Frustrating spins 1 on a centred tetrahedron

All 5 sites have spin s = 1. H = Σ J Sᵢ·Sⱼ over 10 bonds:
J = 2 on 3–5, 4–5
J = 1 on 1–3, 1–4, 2–3, 2–4
J = x on 1–2, 1–5, 2–5, 3–4
As x rises from 0, bound the first point x* at which the ground state's total spin changes.

Bounds are rounded outwards (lower ones down, upper ones up), and the intercepts and slopes of the states' lines are rounded up. Percentages come from the printed bounds.

Write H = A + xB. For x ≤ 0, Lieb–Mattis applies to the sublattices {1,2,5} and {3,4}, of spins 3×1 = 3 and 2×1 = 2, so S = 1. Let E be the lowest energy with S = 1, and F that of the other 5 sectors. Certified diagonalization (<0.1 s) gives, at x = 0:
S | multiplets | energy ≥ | slope ⟨B⟩ ≤
0 | 6 | −9.001 | 1.001
1 | 15 | −10.796 | 3.920
2 | 15 | −8.359 | 3.759
3 | 10 | −4.606 | 3.534
4 | 4 | 0.763 | 3.619
The one sector left out has energy ≥ 7.999.

Split B into solvable pieces, with S(…) summing spins:
  0.5 S(1,2,5)² ≥ 0
  S₃·S₄ ≥ −1×(1 + 1) = −2
Subtract the squares' s(s+1) terms, 1.5×2 = 3. So B ≥ −2 − 3 = −5. By Weyl, F ≥ −9.001 − 5x while E's state at x = 0 gives E ≤ −10.795 + 3.92x, so x* ≥ 1.794/8.92 ≥ 0.201.

E and F are concave, so they lie above their chords and below their states' lines ⟨A⟩ + x⟨B⟩. The spin holds while one of E's lines is under F's chords, and has changed once one of F's lines is under E's chords. A coarse scan first finds the spin changed at x = 1, so start there.
x = 1: E ≥ −7.001 with line −5.999 − 0.999x, and F ≥ −8.001 (S = 0) with line −8.999 + 1.001x.
  −10.795 + 3.92x minus F's chord is −1.794 at 0 and 1.126 at 1, so x* ≥ 1×1.794/2.92 ≥ 0.614.
  S = 0's line from x = 0, −8.999 + 1.001x, minus E's chord is 1.797 at 0 and −0.997 at 1, so x* ≤ 1×1.797/2.794 ≤ 0.644.
x = 0.63: E ≥ −8.3585 with line −10.7443 + 3.7872x, and F ≥ −8.3701 (S = 0) with line −8.9999 + 1.0001x.
  −10.7443 + 3.7872x minus F's chord is −1.7433 at 0 and 0.011736 at 0.63, so x* ≥ 0.63×1.7433/1.755036 ≥ 0.6257.
  −8.9999 + 1.0001x minus E's chord is 1.7961 at 0 and −0.011337 at 0.63, so x* ≤ 0.63×1.7961/1.807437 ≤ 0.6261.

So 0.6257 ≤ x* ≤ 0.6261. The width is 0.064% of the lower end, and Weyl's bound reached 32% of that end. To first order in x, S = 0 would cross at (−9.001 + 10.796)/(3.92 − 1.001) ≈ 0.615. Classical spins start to cant near 0.667. Further diagonalization finds a ground state with S = 0 at x = 0.628, 1, 1.5, 2, 3, 5 and 10.